Raising a lower bound with dressed operators: 4 electrons in 5 orbitals of TiH₄

TiH₄, tetrahedral at the metal. Bond lengths in Å: Ti–H3, Ti–H4 1.73. We keep 4 electrons in 5 localized RHF/def2-SVP orbitals, and freeze the other 22. Filled in the mean field: 1 = σ(Ti–H3), 2 = σ(Ti–H4). Empty: 3 = dz²(Ti), 4 = σ*(Ti–H3), 5 = σ*(Ti–H4).

Let a_p and b_p remove an up and a down electron from orbital p, and E_pq = a_p†a_q + b_p†b_q. Then H = Σ h_pq E_pq + ½ Σ (pq|rs) (E_pq E_rs − δ_qr E_ps) is defined by these rounded integrals, with h_pq = h_qp and (pq|rs) = (qp|rs) = (rs|pq). Any others are set to zero. That can drop small repulsion integrals. With that and the rounding, this H is only a model of the active space. Energies are in millihartree.
h11 = −1477, h22 = −1477, h33 = −1346, h44 = −1131, h55 = −1131, h12 = 1, h13 = 2, h14 = −14, h15 = 44, h23 = 2, h24 = 44, h25 = −14, h34 = −9, h35 = −9, h45 = 126
(11|11) = 534, (11|22) = 238, (11|33) = 359, (11|44) = 411, (11|55) = 304, (22|22) = 534, (22|33) = 359, (22|44) = 304, (22|55) = 411, (33|33) = 635, (33|44) = 474, (33|55) = 474, (44|44) = 462, (44|55) = 386, (55|55) = 462
(12|12) = 2, (13|13) = 8, (14|14) = 111, (15|15) = 8, (23|23) = 8, (24|24) = 8, (25|25) = 111, (34|34) = 14, (35|35) = 14, (45|45) = 21
(11|12) = −5, (11|14) = −85, (11|15) = −19, (11|24) = −15, (11|25) = 51, (11|35) = 5, (11|45) = −17, (22|12) = −5, (22|14) = 51, (22|15) = −15, (22|24) = −19, (22|25) = −85, (22|34) = 5, (22|45) = −17, (33|12) = −14, (33|13) = 3, (33|14) = 106, (33|15) = −28, (33|23) = 3, (33|24) = −28, (33|25) = 106, (33|34) = 2, (33|35) = 2, (33|45) = −59, (44|12) = −11, (44|14) = 26, (44|15) = −29, (44|23) = 2, (44|24) = −21, (44|25) = 74, (44|35) = 3, (44|45) = −42, (55|12) = −11, (55|13) = 2, (55|14) = 74, (55|15) = −21, (55|24) = −29, (55|25) = 26, (55|34) = 3, (55|45) = −42
(12|14) = −5, (12|15) = 3, (12|24) = 3, (12|25) = −5, (12|45) = 5, (13|34) = 7, (14|15) = −5, (14|24) = −8, (14|25) = 25, (14|45) = −25, (15|24) = 5, (15|25) = −8, (15|45) = 10, (23|35) = 7, (24|25) = −5, (24|45) = 10, (25|45) = −25, (34|35) = −5

E₀ is the lowest energy of this finite-basis H for 4 electrons with total spin 0. ⟨H⟩ is linear in the moments γ_pq = ⟨E_pq⟩ and Γ(pq|rs) = ⟨E_pq E_rs⟩ − δ_qr γ_ps, the spin-free one- and two-electron reduced density matrices (RDMs). As H is real, we can take the state to be real, with γ_pq = γ_qp and Γ(pq|rs) = Γ(rs|pq) = Γ(qp|sr). Minimizing ⟨H⟩ over all values of the moments that meet a chosen set of necessary conditions is a semidefinite program, and gives a lower bound (the variational 2-RDM method, or bootstrap).

Our operators are the excitations E_pq, the triplet excitations M_pq = √6 b_p†a_q, the singlet pairs S_pq = b_q a_p + b_p a_q, the triplet pairs T_pq = √6 a_q a_p, the hole pairs S† and T†, and c_p = √2 a_p and c†. The square roots only clear fractions. Averaging a state over all directions of its spin leaves γ and Γ unchanged, so we always do so, for trial states too. Then γ and Γ determine the averages of our operators' products, through ⟨a_p†a_q⟩ = γ_pq/2, ⟨a_p†b_r†b_s a_q⟩ = [2Γ(pq|rs) + Γ(ps|rq)]/6 and ⟨a_p†a_r†a_s a_q⟩ = [Γ(pq|rs) − Γ(ps|rq)]/6, and the same with a and b exchanged.

The N-representability conditions that we impose are:
- Sum rules, two for the number of electrons and one for the total spin: Σ γ_pp = 4, Σ_r Γ(pq|rr) = 3γ_pq and Σ_r Γ(pr|rq) = 0.
- The square O†O has ⟨O†O⟩ ≥ 0 for every real combination O of the operators in a chosen basis, so that their moment matrix ⟨A†B⟩ is positive semidefinite. It has a block for each type of operator, and the constant 1 counts as type E. Complete blocks give the P (S, T), Q (S†, T†) and G (E, M) conditions.

For a cubic operator O, the three-body terms cancel in the anticommutator {O†, O} = O†O + OO†, which we take as its square. So ⟨{O†, O}⟩ ≥ 0 is one more condition on the same moments (Erdahl). Cubic operators in the basis get blocks of their own, with entries ⟨{A†, B}⟩. The blocks Ec and Ma hold the products E_pq c_r (spin 1/2) and M_pq a_r (spin 3/2), and if complete they give the T2 condition. Sc and Ta hold S_pq c_r (spin 1/2) and T_pq a_r (spin 3/2), and give T1. Not all are independent, as S_pq c_r + S_qr c_p + S_rp c_q = 0.

This H is small enough to diagonalize, so we do that first. To make a trial state, we take the main kets of the exact lowest state, and optimize and round their amplitudes. This trial state, which we don't normalize, gives an upper bound. In its kets, pq creates the singlet pair a_p†b_q† + a_q†b_p†, and pp creates a_p†b_p†.
ψ = 1000|11 22⟩ − 135|11 55⟩ − 135|22 44⟩ + 34|11 25⟩ + 34|14 22⟩ − 23|11 24⟩ − 23|15 22⟩ + 19|11 45⟩ − 19|12 44⟩ − 19|12 55⟩ + 19|22 45⟩ + 18|12 45⟩ + 16|44 55⟩ − 13|14 25⟩ − 11|11 23⟩ − 11|13 22⟩ − 8|11 44⟩ − 8|22 55⟩ − 7|11 33⟩ − 7|22 33⟩ + 5|15 44⟩ + 5|24 55⟩ + 3|11 35⟩ + 3|14 55⟩ + 3|22 34⟩ + 3|25 44⟩ + 2|13 55⟩ + 2|23 44⟩
Its energy is U ≈ −3925.620, and its correlation energy, counted from its first ket, is 34. The orbitals hold 1.96, 1.96, 0.00, 0.04 and 0.04 electrons. By the gap we mean U minus the lower bound, and by a gain or loss a rise or fall of the lower bound. We also use E₀ to judge our progress and decide when to stop.

We start with every linear and quadratic operator in the basis. The bound is then −3926.415.

The solver's cost grows with the size of the moment matrix, so here we add dressed operators: fixed combinations of up to 7 terms, each of which takes only one row. To find candidates, we take the matrix that each cubic block would have if it were complete, as 1 − θ times its value at the minimizer plus θ times its value in ψ. We search it for small submatrices with a negative eigenvalue, and round the lowest eigenvectors of the most promising. There are three ways to use each: imposing only its own square, adding it to the basis as one operator, so that it can mix with the others in its block, and adding each of its terms separately. Each way includes the one before. At each step we try each candidate as one operator, and keep the one that gains most. Afterwards we compare the three ways for the winner and a random sample of the others. Choices are made before rounding, and ties or very near ties are broken arbitrarily. Gains, losses and computed bounds follow from the rounded gaps, so a very small gain or loss shows as zero. Moments, matrix entries, weights and other diagnostics are each rounded from unrounded values, so they can disagree in the last digits, or show as zero when small. Numbers are computed in floating point unless they are called proved. Proved bounds are rounded outwards, and the windows between them come from the printed numbers, as do percentages. By the minimizer we mean the optimal moments, taken near their analytic centre if they aren't unique.

The dual solution is a certificate: it writes ⟨H⟩ as the bound plus nonnegative terms, such as weighted squares. A term's slack is its value in ψ, so the slacks add up to the gap and show where the bound, or ψ, falls short. In a tight certificate, an operator's square can therefore have a large weight only if the operator nearly annihilates ψ. A certificate's split into squares isn't unique, so squares that we quote in different places can come from different splits. If a square averages to −v at the minimizer, forcing it up to zero should raise the bound by about kv²/2, where k is its stiffness. A new operator often gains more than that, since it allows other squares too. One extra solve gives the stiffness of every square: 1/k = gᵀ(∇²Φ)⁻¹g, where g is the gradient of that average with respect to the independent moments, and Φ = −μ Σ log det is the interior-point solver's barrier, summed over the blocks and scalar inequalities, at the central path's point with μ = gap/200.

Step 1. The gap is 0.795. We try 12 candidates, and show 5.
Slack in each block or other part of the certificate, leaving out any that rounds to zero: E 0.40, M 0.18, S 0.07, S† 0.06, T 0.09.
Terms with most slack, taking at most one from each block: the square of E14 + E25 − 0.51 E11 + 1.9 + … with weight 100 has 0.19; the square of T14 − T25 + 0.25 T15 − 0.25 T24 + … with weight 17 has 0.07.
The minimizer has Γ(44|44) = 0.0394 (0.0368 in ψ) and Γ(12|54) = −0.038 (−0.030 in ψ; coefficient 10 in ⟨H⟩, counting every term with this moment). For A = M41a4, B = M11a5 and C = M52a4,
⟨{A†, A}⟩ = 3γ44 − Γ(11|44) − 2Γ(14|41) − 3Γ(44|44) = 0.0078
⟨{A†, B}⟩ = −2Γ(14|45) − Γ(15|44) = −0.010, ⟨{B†, B}⟩ = 3γ11 − 3Γ(11|11) − Γ(11|55) − 2Γ(15|51) = 0.026
⟨{A†, C}⟩ = −2Γ(12|54) − Γ(14|52) = 0.044, ⟨{B†, C}⟩ = 0, ⟨{C†, C}⟩ = 3γ55 + Γ(22|44) − 2Γ(22|55) − Γ(24|42) − Γ(25|52) − 2Γ(44|55) − Γ(45|54) = 0.21
So O = A + 0.3B − 0.2C has ⟨{O†, O}⟩ = −0.0051, against 0.0037 in ψ.
θ | O | ⟨{O†, O}⟩ | in ψ | k | kv²/2 | gain from its square | as one operator | as separate terms
0 | E12c5 + 0.5 E45c5 − 0.2 E15c1 − 0.11 E22c5 − 0.1 E21c5 + 0.07 E52c2 − 0.03 E22c2 | −0.0017 | 0.0071 | 6000 | 0.009 | 0.013 | 0.013 | 0.015
0.7 | M41a4 − 0.15 M52a4 + 0.1 M41a5 − 0.03 M14a5 + 0.02 M41a2 | −0.0058 | 0.00058 | 9900 | 0.17 | 0.185 | 0.185 | 0.194
0 | M41a4 + 0.3 M11a5 − 0.2 M52a4 | −0.0051 | 0.0037 | 7000 | 0.091 | 0.093 | 0.093 | 0.107
0 | S45c2 − 0.7 S24c5 − 0.3 S14c2 + 0.3 S55c1 + 0.02 S44c5 | −0.012 | 0.0094 | 1100 | 0.079 | 0.077 | 0.077 | 0.095
0.7 | S12c5 − 0.7 S11c4 + 0.5 S45c1 − 0.2 S11c5 + 0.2 S22c4 + 0.2 S44c2 − 0.06 S44c5 | −0.011 | 0.0016 | 1800 | 0.11 | 0.101 | 0.101 | 0.161
We keep M41a4 − 0.15 M52a4 + 0.1 M41a5 − 0.03 M14a5 + 0.02 M41a2.

Step 2. The gap is 0.610. We try 12 candidates, and show 6.
The minimizer has Γ(44|55) = 0.010 (0.005 in ψ) and Γ(55|55) = 0.0383 (0.0368 in ψ). For A = M54a5, B = M42a5, C = M42a4 and D = M11a4,
⟨{A†, A}⟩ = 3γ55 − Γ(44|55) − 2Γ(45|54) − 3Γ(55|55) = 0.0095
⟨{A†, B}⟩ = −3Γ(24|54) = 0.0047, ⟨{B†, B}⟩ = 3γ44 − 2Γ(22|44) + Γ(22|55) − Γ(24|42) − Γ(25|52) − 2Γ(44|55) − Γ(45|54) = 0.007
⟨{A†, C}⟩ = Γ(24|55) + 2Γ(25|54) = 0.0113, ⟨{B†, C}⟩ = Γ(22|45) − Γ(24|52) − 3Γ(44|45) = −0.0043, ⟨{C†, C}⟩ = 3γ44 − Γ(22|44) − 2Γ(24|42) − 3Γ(44|44) = 0.024
⟨{A†, D}⟩ = Γ(11|55) + 2Γ(15|51) = −0.0024, ⟨{B†, D}⟩ = 0, ⟨{C†, D}⟩ = −Γ(11|24) − 2Γ(12|41) = 0.0084, ⟨{D†, D}⟩ = 3γ11 − 3Γ(11|11) − Γ(11|44) − 2Γ(14|41) = 0.011
So O = A − 0.8B − 0.7C + 0.6D has ⟨{O†, O}⟩ = −0.0084, against 0.0020 in ψ.
θ | O | ⟨{O†, O}⟩ | in ψ | k | kv²/2 | gain from its square | as one operator | as separate terms
0 | M42a4 − 0.6 M54a5 + 0.5 M51a4 + 0.3 M41a5 + 0.03 M41a2 | −0.0072 | 0.0058 | 1100 | 0.029 | 0.023 | 0.044 | 0.054
0.7 | M42a4 − 0.9 M22a4 + 0.24 M41a5 − 0.2 M21a5 + 0.1 M12a4 − 0.08 M52a4 + 0.06 M41a2 | −0.010 | 0.0013 | 810 | 0.041 | 0.039 | 0.093 | 0.127
0 | M54a5 + 0.9 M52a5 + 0.1 M52a4 | −0.0061 | 0.0013 | 3200 | 0.060 | 0.054 | 0.056 | 0.064
0 | M52a5 + 0.8 M54a5 − 0.1 M41a5 + 0.1 M52a4 | −0.0067 | 0.0017 | 3500 | 0.079 | 0.063 | 0.076 | 0.092
0 | M54a5 − 0.8 M42a5 − 0.7 M42a4 + 0.6 M11a4 | −0.0084 | 0.0020 | 1700 | 0.060 | 0.044 | 0.054 | 0.078
0 | S12c5 − 0.6 S11c4 − 0.5 S15c2 + 0.3 S22c4 − 0.2 S11c5 − 0.06 S44c5 − 0.03 S11c2 | −0.014 | 0.0028 | 1300 | 0.13 | 0.079 | 0.079 | 0.102
We keep M42a4 − 0.9 M22a4 + 0.24 M41a5 − 0.2 M21a5 + 0.1 M12a4 − 0.08 M52a4 + 0.06 M41a2.

Step 3. The gap is 0.517. We try 10 candidates, and show 6.
The minimizer has γ44 = 0.0452 (0.0443 in ψ) and Γ(14|45) = 0.0053 (0.0039 in ψ; coefficient −50 in ⟨H⟩). For A = S11c4, B = S14c5, C = S14c2 and D = S22c4,
⟨{A†, A}⟩ = 8 − 8γ11 − 4γ44 + 4Γ(11|11) + 4Γ(11|44) = 0.0116
⟨{A†, B}⟩ = 2γ15 − 2Γ(11|15) + 2Γ(14|45) = 0.0152, ⟨{B†, B}⟩ = 4 − 2γ11 − 2γ44 − 2γ55 + 2Γ(11|44) + Γ(11|55) + 2Γ(14|41) + Γ(44|55) = 0.0205
⟨{A†, C}⟩ = 2γ12 − 2Γ(11|12) + 2Γ(14|42) = −0.0053, ⟨{B†, C}⟩ = −2γ25 + Γ(11|25) + Γ(25|44) = 0.000, ⟨{C†, C}⟩ = 4 − 2γ11 − 2γ22 − 2γ44 + Γ(11|22) + 2Γ(11|44) + 2Γ(14|41) + Γ(22|44) = 0.020
⟨{A†, D}⟩ = 4Γ(12|12) = 0.036, ⟨{B†, D}⟩ = −2Γ(12|52) = 0.016, ⟨{C†, D}⟩ = 2γ12 − 2Γ(12|22) − 2Γ(12|44) − 2Γ(14|42) = 0.003, ⟨{D†, D}⟩ = 8 − 8γ22 − 4γ44 + 4Γ(22|22) + 4Γ(22|44) = 0.29
So O = A − 0.6B + 0.2C − 0.1D has ⟨{O†, O}⟩ = −0.0031, against 0.0038 in ψ.
θ | O | ⟨{O†, O}⟩ | in ψ | k | kv²/2 | gain from its square | as one operator | as separate terms
0 | M51a5 − 0.8 M11a5 + 0.5 M22a5 − 0.3 M12a4 + 0.3 M52a4 + 0.2 M21a5 − 0.07 M51a2 | −0.010 | 0.0031 | 470 | 0.024 | 0.028 | 0.040 | 0.085
0.7 | M51a5 − 0.9 M11a5 − 0.22 M12a4 + 0.2 M52a4 + 0.1 M21a5 − 0.1 M41a5 − 0.05 M51a2 | −0.0084 | 0.0012 | 830 | 0.029 | 0.037 | 0.060 | 0.091
0 | S12c4 − 0.9 S22c5 − 0.6 S25c4 + 0.3 S11c5 − 0.2 S22c4 + 0.2 S55c1 − 0.08 S55c4 | −0.011 | 0.0040 | 490 | 0.030 | 0.033 | 0.033 | 0.045
0 | S11c4 − 0.7 S14c5 + 0.7 S15c4 + 0.1 S11c5 | −0.0072 | 0.0039 | 810 | 0.021 | 0.023 | 0.023 | 0.026
0 | S11c4 − 0.9 S14c5 + 0.3 S14c2 − 0.1 S22c4 + 0.1 S44c2 | −0.0054 | 0.0045 | 1300 | 0.019 | 0.021 | 0.021 | 0.026
0 | S11c4 − 0.6 S14c5 + 0.2 S14c2 − 0.1 S22c4 | −0.0031 | 0.0038 | 2500 | 0.012 | 0.014 | 0.014 | 0.016
We keep M51a5 − 0.9 M11a5 − 0.22 M12a4 + 0.2 M52a4 + 0.1 M21a5 − 0.1 M41a5 − 0.05 M51a2.

Step 4. The gap is 0.457. We try 11 candidates, and show 6.
Terms with most slack: the square of E25 + 0.84 E14 − 0.44 E22 + 1.48 + … with weight 112 has 0.16; the square of M41a4 + 0.37 M42a4 − 0.33 M22a4 − 0.22 M52a4 + … with weight 50 has 0.038.
The minimizer has Γ(55|55) = 0.0375 (0.0368 in ψ) and Γ(24|45) = 0.0022 (0.0003 in ψ; coefficient 20 in ⟨H⟩). For A = M54a5, B = M52a5, C = M44a5 and D = M22a5,
⟨{A†, A}⟩ = 3γ55 − Γ(44|55) − 2Γ(45|54) − 3Γ(55|55) = 0.0105
⟨{A†, B}⟩ = −Γ(24|55) − 2Γ(25|54) = −0.0103, ⟨{B†, B}⟩ = 3γ55 − Γ(22|55) − 2Γ(25|52) − 3Γ(55|55) = 0.0097
⟨{A†, C}⟩ = 3γ45 − 3Γ(44|45) − 3Γ(45|55) = −0.0076, ⟨{B†, C}⟩ = −2Γ(24|45) − Γ(25|44) = 0.0030, ⟨{C†, C}⟩ = 3γ44 − 3Γ(44|44) − Γ(44|55) − 2Γ(45|54) = 0.010
⟨{A†, D}⟩ = −Γ(22|45) − 2Γ(24|52) = 0.0038, ⟨{B†, D}⟩ = 3γ25 − 3Γ(22|25) − 3Γ(25|55) = −0.0003, ⟨{C†, D}⟩ = −Γ(22|44) − 2Γ(24|42) = 0.0021, ⟨{D†, D}⟩ = 3γ22 − 3Γ(22|22) − Γ(22|55) − 2Γ(25|52) = 0.011
So O = A + 0.7B + 0.5C − 0.4D has ⟨{O†, O}⟩ = −0.0041, against 0.0011 in ψ.
θ | O | ⟨{O†, O}⟩ | in ψ | k | kv²/2 | gain from its square | as one operator | as separate terms
0 | M11a2 + 0.6 M52a5 + 0.5 M22a5 − 0.05 M51a2 + 0.04 M41a2 | −0.0053 | 0.0024 | 2200 | 0.031 | 0.030 | 0.035 | 0.068
0 | M54a5 + 0.7 M52a5 + 0.6 M44a5 − 0.4 M22a5 + 0.3 M11a4 | −0.0057 | 0.0012 | 2200 | 0.036 | 0.036 | 0.050 | 0.070
0 | M54a5 + 0.7 M11a4 + 0.7 M44a5 − 0.5 M42a4 − 0.3 M22a5 | −0.0058 | 0.0014 | 2000 | 0.034 | 0.036 | 0.057 | 0.073
0 | M54a5 + 0.7 M52a5 + 0.5 M44a5 − 0.4 M22a5 | −0.0041 | 0.0011 | 3200 | 0.027 | 0.027 | 0.038 | 0.047
0 | S15c2 − 0.8 S24c1 + 0.5 S45c1 − 0.3 S25c1 | −0.0040 | 0.0015 | 2900 | 0.023 | 0.024 | 0.024 | 0.025
0.7 | S14c2 + 0.7 S22c5 − 0.2 S11c5 + 0.15 S22c4 + 0.04 S55c4 − 0.03 S11c2 | −0.0045 | 0.00041 | 1900 | 0.019 | 0.022 | 0.022 | 0.026
We keep M54a5 + 0.7 M11a4 + 0.7 M44a5 − 0.5 M42a4 − 0.3 M22a5.

Step 5. The gap is 0.400. We try 11 candidates, and show 5.
The minimizer has Γ(55|55) = 0.0374 (0.0368 in ψ) and Γ(44|55) = 0.0060 (0.0054 in ψ). For A = M54a5, B = M51a4, C = M51a5 and D = M52a5,
⟨{A†, A}⟩ = 3γ55 − Γ(44|55) − 2Γ(45|54) − 3Γ(55|55) = 0.0116
⟨{A†, B}⟩ = Γ(14|45) − Γ(15|44) + 3Γ(15|55) = 0.00854, ⟨{B†, B}⟩ = 3γ55 + Γ(11|44) − 2Γ(11|55) − Γ(14|41) − Γ(15|51) − 2Γ(44|55) − Γ(45|54) = 0.0072
⟨{A†, C}⟩ = −Γ(14|55) − 2Γ(15|54) = 0.0051, ⟨{B†, C}⟩ = Γ(11|45) − Γ(14|51) − 3Γ(45|55) = −0.0032, ⟨{C†, C}⟩ = 3γ55 − Γ(11|55) − 2Γ(15|51) − 3Γ(55|55) = 0.0233
⟨{A†, D}⟩ = −Γ(24|55) − 2Γ(25|54) = −0.0098, ⟨{B†, D}⟩ = Γ(12|45) − Γ(15|42) = −0.0085, ⟨{C†, D}⟩ = −Γ(12|55) − 2Γ(15|52) = 0.0042, ⟨{D†, D}⟩ = 3γ55 − Γ(22|55) − 2Γ(25|52) − 3Γ(55|55) = 0.0106
So O = A − 0.7B − 0.4C + 0.4D has ⟨{O†, O}⟩ = −0.0017, against 0.00058 in ψ.
θ | O | ⟨{O†, O}⟩ | in ψ | k | kv²/2 | gain from its square | as one operator | as separate terms
0 | M54a5 − 0.7 M44a5 + 0.3 M42a5 + 0.1 M12a4 + 0.1 M21a5 + 0.05 M14a5 − 0.05 M24a5 | −0.0037 | 0.00030 | 3900 | 0.027 | 0.036 | 0.044 | 0.074
0 | M54a5 − 0.7 M51a4 − 0.4 M51a5 + 0.4 M52a5 | −0.0017 | 0.00058 | 5000 | 0.007 | 0.012 | 0.017 | 0.029
0 | M51a4 − 0.8 M54a5 + 0.3 M51a5 | −0.0013 | 0.00072 | 4700 | 0.004 | 0.006 | 0.013 | 0.019
0 | S22c5 − 0.9 S12c5 + 0.9 S14c5 − 0.9 S24c5 − 0.2 S44c2 + 0.07 S44c5 + 0.07 S55c4 | −0.0065 | 0.0026 | 540 | 0.011 | 0.015 | 0.015 | 0.016
0.7 | S15c2 − S25c1 + 0.2 S45c1 + 0.14 S22c4 + 0.04 S22c1 + 0.03 S11c2 | −0.0033 | 0.00023 | 2200 | 0.012 | 0.015 | 0.015 | 0.017
We keep M54a5 − 0.7 M44a5 + 0.3 M42a5 + 0.1 M12a4 + 0.1 M21a5 + 0.05 M14a5 − 0.05 M24a5. To see why M54a5 and M24a5 go together, note that (M54a5)†|11 25⟩ = (M24a5)†|11 22⟩. These kets have amplitudes 34 and 1000 in ψ, so they cancel in the adjoint of M54a5 − 0.034 M24a5. Its square averages to 0.0054 in ψ, against 0.012 for M54a5 alone.

Step 6. The gap is 0.356. We try 10 candidates, and show 5.
The minimizer has Γ(44|55) = 0.0058 (0.0054 in ψ) and Γ(15|55) = 0.00177 (0.00157 in ψ; coefficient −42 in ⟨H⟩). For A = M51a4, B = M54a5 and C = M51a5,
⟨{A†, A}⟩ = 3γ55 + Γ(11|44) − 2Γ(11|55) − Γ(14|41) − Γ(15|51) − 2Γ(44|55) − Γ(45|54) = 0.0070
⟨{A†, B}⟩ = Γ(14|45) − Γ(15|44) + 3Γ(15|55) = 0.0089, ⟨{B†, B}⟩ = 3γ55 − Γ(44|55) − 2Γ(45|54) − 3Γ(55|55) = 0.0122
⟨{A†, C}⟩ = Γ(11|45) − Γ(14|51) − 3Γ(45|55) = −0.0039, ⟨{B†, C}⟩ = −Γ(14|55) − 2Γ(15|54) = 0.0052, ⟨{C†, C}⟩ = 3γ55 − Γ(11|55) − 2Γ(15|51) − 3Γ(55|55) = 0.022
So O = A − 0.8B + 0.3C has ⟨{O†, O}⟩ = −0.0023, against 0.00072 in ψ.
θ | O | ⟨{O†, O}⟩ | in ψ | k | kv²/2 | gain from its square | as one operator | as separate terms
0 | M51a4 − 0.8 M54a5 + 0.3 M51a5 | −0.0023 | 0.00072 | 4400 | 0.012 | 0.013 | 0.022 | 0.029
0.7 | M31a3 + 0.7 M33a4 + 0.02 M21a3 + 0.02 M31a5 + 0.01 M31a2 + 0.007 M23a4 + 0.005 M13a4 | −0.00041 | 0.000051 | 10000 | 0.001 | 0.001 | 0.003 | 0.021
0 | M42a5 + 0.7 M42a4 + 0.5 M44a5 − 0.5 M54a5 + 0.4 M12a5 | −0.0020 | 0.0013 | 4500 | 0.009 | 0.011 | 0.024 | 0.046
0 | S22c5 + 0.17 S22c4 + 0.04 S55c4 + 0.02 S22c1 + 0.015 S44c5 + 0.01 S33c5 | −0.0010 | 0.00092 | 15000 | 0.008 | 0.009 | 0.009 | 0.013
0.7 | S22c5 + 0.26 S55c2 + 0.17 S22c4 + 0.036 S55c4 + 0.02 S22c1 + 0.012 S44c5 + 0.008 S33c5 | −0.0016 | 0.00038 | 18000 | 0.023 | 0.031 | 0.031 | 0.037
We keep S22c5 + 0.26 S55c2 + 0.17 S22c4 + 0.036 S55c4 + 0.02 S22c1 + 0.012 S44c5 + 0.008 S33c5. Note that S22c5|15 22⟩ = S22c1|11 22⟩. These kets have amplitudes −23 and 1000 in ψ, so they cancel in S22c5 + 0.023 S22c1. Its square averages to 0.0074 in ψ, against 0.011 for S22c5 alone.

Step 7. The gap is 0.325. We try 12 candidates, and show 5.
Slack by part: E 0.174, M 0.025, S 0.034, S† 0.021, T 0.010, Ma 0.047, Sc 0.014.
The minimizer has Γ(11|44) = 0.0086 (0.0101 in ψ) and Γ(15|55) = 0.00184 (0.00157 in ψ; coefficient −42 in ⟨H⟩). For A = M51a4, B = M54a5 and C = M52a4,
⟨{A†, A}⟩ = 3γ55 + Γ(11|44) − 2Γ(11|55) − Γ(14|41) − Γ(15|51) − 2Γ(44|55) − Γ(45|54) = 0.0063
⟨{A†, B}⟩ = Γ(14|45) − Γ(15|44) + 3Γ(15|55) = 0.00882, ⟨{B†, B}⟩ = 3γ55 − Γ(44|55) − 2Γ(45|54) − 3Γ(55|55) = 0.0127
⟨{A†, C}⟩ = Γ(12|44) − 2Γ(12|55) − Γ(14|42) − Γ(15|52) = 0.0020, ⟨{B†, C}⟩ = Γ(24|45) − Γ(25|44) + 3Γ(25|55) = −0.0214, ⟨{C†, C}⟩ = 3γ55 + Γ(22|44) − 2Γ(22|55) − Γ(24|42) − Γ(25|52) − 2Γ(44|55) − Γ(45|54) = 0.22
So O = A − 0.8B − 0.1C has ⟨{O†, O}⟩ = −0.0013, against 0.0014 in ψ.
θ | O | ⟨{O†, O}⟩ | in ψ | k | kv²/2 | gain from its square | as one operator | as separate terms
0 | M11a2 − M21a2 + 0.3 M42a4 + 0.2 M41a5 + 0.1 M52a4 + 0.06 M41a2 − 0.06 M51a2 | −0.0036 | 0.00065 | 2800 | 0.018 | 0.022 | 0.031 | 0.057
0.7 | M21a2 − 0.99 M11a2 − 0.1 M41a5 − 0.1 M52a4 − 0.05 M41a2 + 0.05 M51a2 | −0.0029 | 0.00034 | 3200 | 0.013 | 0.016 | 0.022 | 0.051
0 | M51a4 − 0.8 M54a5 − 0.1 M52a4 | −0.0013 | 0.0014 | 3900 | 0.003 | 0.003 | 0.009 | 0.016
0.7 | S14c2 − 0.4 S22c5 − 0.13 S11c5 + 0.1 S45c1 − 0.033 S11c2 − 0.023 S22c1 − 0.004 S33c5 | −0.0014 | 0.00013 | 8800 | 0.009 | 0.011 | 0.012 | 0.038
0.7 | S14c2 − 0.4 S22c5 − 0.13 S11c5 + 0.1 S45c1 − 0.033 S11c2 − 0.022 S22c1 | −0.0011 | 0.00024 | 8700 | 0.005 | 0.007 | 0.008 | 0.029
We keep M11a2 − M21a2 + 0.3 M42a4 + 0.2 M41a5 + 0.1 M52a4 + 0.06 M41a2 − 0.06 M51a2. Note that M21a2|11 25⟩ = −M51a2|11 22⟩. These kets have amplitudes 34 and 1000 in ψ, so they cancel in M21a2 + 0.034 M51a2. Its square averages to 0.0061 in ψ, against 0.012 for M21a2 alone.

Step 8. The gap is 0.294. We try 9 candidates, and show 5.
Terms with most slack: the square of E14 + 0.94 E25 − 0.32 E11 + 1.11 + … with weight 91 has 0.10; the square of M41a4 − 0.44 M51a5 + 0.4 M11a5 − 0.26 M52a4 + … with weight 39 has 0.026.
The minimizer has Γ(13|31) = 0.0005 (−0.0001 in ψ; coefficient 8 in ⟨H⟩) and Γ(33|33) = 0.00052 (0.00019 in ψ). For A = M31a3, B = M33a4 and C = M31a2,
⟨{A†, A}⟩ = 3γ33 − Γ(11|33) − 2Γ(13|31) − 3Γ(33|33) = 0.00070
⟨{A†, B}⟩ = 2Γ(13|34) + Γ(14|33) = −0.0012, ⟨{B†, B}⟩ = 3γ33 − 3Γ(33|33) − Γ(33|44) − 2Γ(34|43) = 0.0032
⟨{A†, C}⟩ = Γ(11|23) − Γ(12|31) − 3Γ(23|33) = −0.068, ⟨{B†, C}⟩ = Γ(13|24) − Γ(14|23) = 0.00, ⟨{C†, C}⟩ = 3γ33 + Γ(11|22) − 2Γ(11|33) − Γ(12|21) − Γ(13|31) − 2Γ(22|33) − Γ(23|32) = 5.73
So O = A + 0.3B + 0.01C has ⟨{O†, O}⟩ = −0.00052, against 0.00016 in ψ.
θ | O | ⟨{O†, O}⟩ | in ψ | k | kv²/2 | gain from its square | as one operator | as separate terms
0 | M31a3 + 0.3 M33a4 + 0.01 M31a2 | −0.00052 | 0.00016 | 14000 | 0.002 | 0.002 | 0.009 | 0.013
0.7 | M31a3 + 0.2 M33a4 + 0.03 M31a5 + 0.01 M31a2 | −0.00056 | 0.000067 | 16000 | 0.003 | 0.003 | 0.011 | 0.015
0 | M42a5 + 0.9 M44a5 + 0.4 M42a4 | −0.0013 | 0.00067 | 5000 | 0.004 | 0.005 | 0.020 | 0.030
0 | M51a4 + 0.9 M44a5 + 0.7 M42a5 − 0.4 M22a4 + 0.3 M51a5 | −0.0018 | 0.0013 | 2600 | 0.004 | 0.004 | 0.017 | 0.023
0 | S11c4 + 0.5 S12c4 − 0.26 S25c1 + 0.22 S11c5 + 0.04 S44c5 + 0.024 S11c2 + 0.01 S33c4 | −0.0010 | 0.0016 | 3900 | 0.002 | 0.002 | 0.003 | 0.022
We keep M42a5 + 0.9 M44a5 + 0.4 M42a4. Since M42a5 takes an electron from the nearly empty σ*(Ti–H4), and its adjoint takes an electron from the nearly empty σ*(Ti–H3), both nearly annihilate ψ, and its square averages to only 0.0080 there.

Step 9. The gap is 0.274. We try 11 candidates, and show 5.
The minimizer has Γ(11|55) = 0.0811 (0.0805 in ψ) and Γ(14|55) = −0.0076 (−0.0058 in ψ; coefficient 148 in ⟨H⟩). For A = M51a4, B = M54a5 and C = M51a5,
⟨{A†, A}⟩ = 3γ55 + Γ(11|44) − 2Γ(11|55) − Γ(14|41) − Γ(15|51) − 2Γ(44|55) − Γ(45|54) = 0.0075
⟨{A†, B}⟩ = Γ(14|45) − Γ(15|44) + 3Γ(15|55) = 0.00807, ⟨{B†, B}⟩ = 3γ55 − Γ(44|55) − 2Γ(45|54) − 3Γ(55|55) = 0.0120
⟨{A†, C}⟩ = Γ(11|45) − Γ(14|51) − 3Γ(45|55) = −0.0040, ⟨{B†, C}⟩ = −Γ(14|55) − 2Γ(15|54) = 0.0052, ⟨{C†, C}⟩ = 3γ55 − Γ(11|55) − 2Γ(15|51) − 3Γ(55|55) = 0.0220
So O = A − 0.8B + 0.4C has ⟨{O†, O}⟩ = −0.00074, against 0.00055 in ψ.
θ | O | ⟨{O†, O}⟩ | in ψ | k | kv²/2 | gain from its square | as one operator | as separate terms
0.7 | M31a3 − 0.3 M32a3 + 0.3 M33a4 + 0.03 M31a5 + 0.02 M21a3 + 0.015 M31a2 | −0.00039 | 0.000084 | 19000 | 0.001 | 0.002 | 0.007 | 0.015
0 | M51a4 − 0.8 M54a5 + 0.4 M51a5 | −0.00074 | 0.00055 | 4300 | 0.001 | 0.001 | 0.013 | 0.020
0.7 | S22c5 + 0.9 S12c4 − 0.6 S14c2 + 0.2 S11c5 + 0.03 S11c2 + 0.02 S22c1 + 0.01 S33c5 | −0.0030 | 0.00035 | 3700 | 0.017 | 0.019 | 0.024 | 0.032
0.7 | S12c4 + 0.9 S22c5 + 0.13 S11c5 + 0.01 S11c2 + 0.01 S22c1 + 0.008 S33c5 | −0.0016 | 0.00019 | 9800 | 0.013 | 0.014 | 0.019 | 0.029
0 | S12c5 + 0.9 S11c4 − 0.8 S24c1 + 0.3 S25c4 + 0.1 S22c4 | −0.0014 | 0.00070 | 3700 | 0.004 | 0.004 | 0.005 | 0.010
We keep S22c5 + 0.9 S12c4 − 0.6 S14c2 + 0.2 S11c5 + 0.03 S11c2 + 0.02 S22c1 + 0.01 S33c5. Note that S14c2|14 22⟩ = S11c2|11 22⟩. These kets have amplitudes 34 and 1000 in ψ, so they cancel in S14c2 − 0.034 S11c2. Its square averages to 0.010 in ψ, against 0.019 for S14c2 alone.

Step 10. The gap is 0.250. We try 9 candidates, and show 6.
The minimizer has Γ(55|55) = 0.0377 (0.0368 in ψ) and Γ(24|42) = −0.0408 (−0.0400 in ψ; coefficient 8 in ⟨H⟩). For A = M44a5, B = M51a5, C = M22a5 and D = M52a5,
⟨{A†, A}⟩ = 3γ44 − 3Γ(44|44) − Γ(44|55) − 2Γ(45|54) = 0.01173
⟨{A†, B}⟩ = −2Γ(14|45) − Γ(15|44) = −0.00903, ⟨{B†, B}⟩ = 3γ55 − Γ(11|55) − 2Γ(15|51) − 3Γ(55|55) = 0.02082
⟨{A†, C}⟩ = −Γ(22|44) − 2Γ(24|42) = −0.00008, ⟨{B†, C}⟩ = −2Γ(12|25) − Γ(15|22) = 0.00936, ⟨{C†, C}⟩ = 3γ22 − 3Γ(22|22) − Γ(22|55) − 2Γ(25|52) = 0.01095
⟨{A†, D}⟩ = −2Γ(24|45) − Γ(25|44) = 0.00422, ⟨{B†, D}⟩ = −Γ(12|55) − 2Γ(15|52) = 0.00427, ⟨{C†, D}⟩ = 3γ25 − 3Γ(22|25) − 3Γ(25|55) = −0.00045, ⟨{D†, D}⟩ = 3γ55 − Γ(22|55) − 2Γ(25|52) − 3Γ(55|55) = 0.01063
So O = A + B − 0.8C − 0.8D has ⟨{O†, O}⟩ = −0.00071, against 0.0012 in ψ.
θ | O | ⟨{O†, O}⟩ | in ψ | k | kv²/2 | gain from its square | as one operator | as separate terms
0 | M52a5 − 0.9 M51a5 + 0.5 M22a5 − 0.4 M11a5 − 0.14 M12a4 − 0.04 M14a5 + 0.04 M24a5 | −0.0021 | 0.0012 | 2700 | 0.006 | 0.007 | 0.020 | 0.043
0 | M52a5 − 0.9 M51a5 + 0.7 M22a5 − 0.1 M12a4 − 0.03 M14a5 + 0.03 M24a5 | −0.0019 | 0.00050 | 5700 | 0.010 | 0.011 | 0.019 | 0.034
0 | M44a5 + M51a5 − 0.9 M22a5 − 0.8 M52a5 − 0.1 M52a3 | −0.0011 | 0.0014 | 3400 | 0.002 | 0.002 | 0.012 | 0.025
0 | M44a5 + M51a5 − 0.8 M22a5 − 0.8 M52a5 | −0.00071 | 0.0012 | 3700 | 0.001 | 0.001 | 0.015 | 0.022
0 | S12c4 − 0.8 S14c2 − 0.5 S24c5 + 0.25 S11c5 − 0.14 S22c4 + 0.03 S11c2 − 0.03 S55c4 | −0.0013 | 0.00055 | 4300 | 0.004 | 0.005 | 0.006 | 0.014
0 | S12c4 + 0.3 S25c4 + 0.16 S11c5 − 0.1 S22c4 − 0.02 S55c4 + 0.015 S11c2 | −0.00049 | 0.00033 | 14000 | 0.002 | 0.002 | 0.003 | 0.008
We keep M52a5 − 0.9 M51a5 + 0.5 M22a5 − 0.4 M11a5 − 0.14 M12a4 − 0.04 M14a5 + 0.04 M24a5.

Step 11. The gap is 0.230. We try 11 candidates, and show 5.
Slack by part: E 0.101, M 0.026, S 0.023, S† 0.021, T 0.015, Ma 0.037, Sc 0.007.
θ | O | ⟨{O†, O}⟩ | in ψ | k | kv²/2 | gain from its square | as one operator | as separate terms
0.7 | M31a3 − 0.3 M32a3 + 0.3 M33a4 + 0.03 M31a5 + 0.02 M21a3 + 0.015 M31a2 + 0.003 M23a4 | −0.00030 | 0.000044 | 17000 | 0.001 | 0.001 | 0.007 | 0.022
0 | M41a4 − 0.9 M44a5 − 0.9 M51a4 + 0.4 M22a4 | −0.00019 | 0.0017 | 3000 | <0.001 | 0.000 | 0.014 | 0.021
0 | S11c4 + 0.3 S44c1 + 0.2 S11c5 + 0.04 S44c5 + 0.02 S11c2 + 0.01 S33c4 + 0.01 S55c4 | −0.0013 | 0.00065 | 12000 | 0.010 | 0.010 | 0.020 | 0.025
0 | S11c4 + 0.15 S11c5 + 0.04 S44c5 + 0.02 S11c2 + 0.014 S55c4 + 0.01 S33c4 | −0.00077 | 0.00081 | 12000 | 0.004 | 0.004 | 0.006 | 0.015
0.7 | S11c4 + 0.3 S44c1 + 0.17 S11c5 + 0.035 S44c5 + 0.02 S11c2 + 0.012 S55c4 + 0.008 S33c4 | −0.0015 | 0.00042 | 13000 | 0.015 | 0.014 | 0.019 | 0.025
We keep S11c4 + 0.3 S44c1 + 0.2 S11c5 + 0.04 S44c5 + 0.02 S11c2 + 0.01 S33c4 + 0.01 S55c4. Since S44c1 takes an electron from the nearly empty σ*(Ti–H3), and its adjoint puts an electron into the nearly full σ(Ti–H3), both nearly annihilate ψ, and its square averages to only 0.012 there.

Step 12. The gap is 0.210. We try 3 candidates.
Terms with most slack: the square of E14 + 0.91 E25 + 0.46 E24 + 1.26 + … with weight 71 has 0.07; the square of M41a4 + 0.67 M54a5 + 0.4 M11a5 − 0.39 M52a5 + … with weight 27 has 0.016.
θ | O | ⟨{O†, O}⟩ | in ψ | k | kv²/2 | gain from its square | as one operator | as separate terms
0 | M12a5 + 0.7 M11a5 − 0.7 M51a5 − 0.16 M52a4 − 0.04 M41a2 + 0.04 M51a2 − 0.025 M13a5 | −0.00047 | 0.0015 | 2700 | <0.001 | 0.000 | 0.005 | 0.023
0 | M31a3 − 0.4 M32a3 − 0.2 M31a4 + 0.2 M33a4 + 0.03 M21a3 + 0.018 M31a2 | −0.00015 | 0.00048 | 16000 | <0.001 | 0.000 | 0.002 | 0.010
0 | S11c4 − 0.9 S12c4 − 0.9 S15c4 + 0.9 S25c4 − 0.2 S55c1 + 0.07 S44c5 + 0.07 S55c4 | −0.0010 | 0.0026 | 580 | <0.001 | 0.000 | 0.002 | 0.015
We keep M12a5 + 0.7 M11a5 − 0.7 M51a5 − 0.16 M52a4 − 0.04 M41a2 + 0.04 M51a2 − 0.025 M13a5.

Step 13. The gap is 0.205. We try 3 candidates.
θ | O | ⟨{O†, O}⟩ | in ψ | k | kv²/2 | gain from its square | as one operator | as separate terms
0 | M52a5 + 0.6 M42a4 + 0.4 M22a5 + 0.07 M52a4 + 0.03 M41a2 − 0.03 M51a2 + 0.01 M24a5 | −0.00039 | 0.00031 | 54000 | 0.004 | 0.004 | 0.017 | 0.046
0 | M52a5 + 0.7 M42a4 + 0.4 M22a5 + 0.04 M52a4 + 0.03 M41a2 − 0.03 M51a2 | −0.00020 | 0.00047 | 58000 | 0.001 | 0.001 | 0.015 | 0.040
0 | S14c5 + S22c5 − 0.16 S44c2 + 0.15 S22c4 + 0.05 S55c4 + 0.04 S44c5 + 0.02 S22c1 | −0.00062 | 0.0014 | 1300 | <0.001 | 0.000 | 0.007 | 0.013
We keep M52a5 + 0.6 M42a4 + 0.4 M22a5 + 0.07 M52a4 + 0.03 M41a2 − 0.03 M51a2 + 0.01 M24a5.

Step 14. The gap is 0.188. We try 2 candidates.
θ | O | ⟨{O†, O}⟩ | in ψ | k | kv²/2 | gain from its square | as one operator | as separate terms
0 | M41a4 − 0.9 M44a5 − 0.36 M42a4 − 0.05 M52a4 + 0.03 M12a4 | −0.00012 | 0.00034 | 17000 | <0.001 | 0.000 | 0.013 | 0.026
0 | S14c2 − 0.9 S15c2 − 0.3 S22c5 − 0.2 S11c5 − 0.045 S11c2 − 0.03 S22c1 − 0.02 S44c5 | −0.00040 | 0.00059 | 8300 | 0.001 | 0.001 | 0.005 | 0.007
We keep M41a4 − 0.9 M44a5 − 0.36 M42a4 − 0.05 M52a4 + 0.03 M12a4.

With 14 dressed operators, the bound is −3925.795 and the gap is 0.175. We stop here to keep the program small. The operators' squares alone would leave a gap of 0.344, and their separate terms (37 operators) would leave 0.120.
For comparison, a greedy search with up to 14 plain operators, which also adds many operators at once and prunes them, picks these, with the gap after each: M14a5, M22a5, M41a2, M41a4, M41a5, M42a4, M51a2, M51a5, M52a4 and M52a5 → 0.372; M11a4 → 0.327; M44a5 → 0.286; M21a4 → 0.259; M11a2 → 0.236.

Completing every cubic block would leave a gap of 0.010.

The sum-of-squares certificate for the conditions that we chose, rounded to rational numbers and verified in exact arithmetic, proves E₀ ≥ −3925.796. These are some of its main squares:
weight | operator | slack
116 | S44 + 0.25 S14 + 0.17 S45 + 0.12 S11 + … | 0.003
99 | S55 + 0.28 S25 + 0.12 S22 + 0.06 S14 + … | 0.003
88 | E25 + 0.51 E14 + 0.43 E24 + 0.95 + … | 0.053
61 | S11† − 0.38 S14† + 0.15 S22† + 0.12 S44† + … | 0.008
42 | S22† − 0.36 S25† + 0.12 S55† + 0.05 S14† + … | 0.009
18 | M25 + 0.74 M22 + 0.63 M11 + 0.54 M14 + … | 0.004
Note that S44|22 44⟩ = S11|11 22⟩. These kets have amplitudes −135 and 1000 in ψ, so they cancel in S44 + 0.14 S11. Its square averages to 0.0039 in ψ, against 0.074 for S44 alone.

With the trial state, we have proved −3925.796 ≤ E₀ ≤ −3925.620, a window of 0.176, or 0.52% of ψ's correlation energy. Our earlier diagonalization gave E₀ ≈ −3925.629, so the lower bound is off by 0.167 and the upper by 0.009.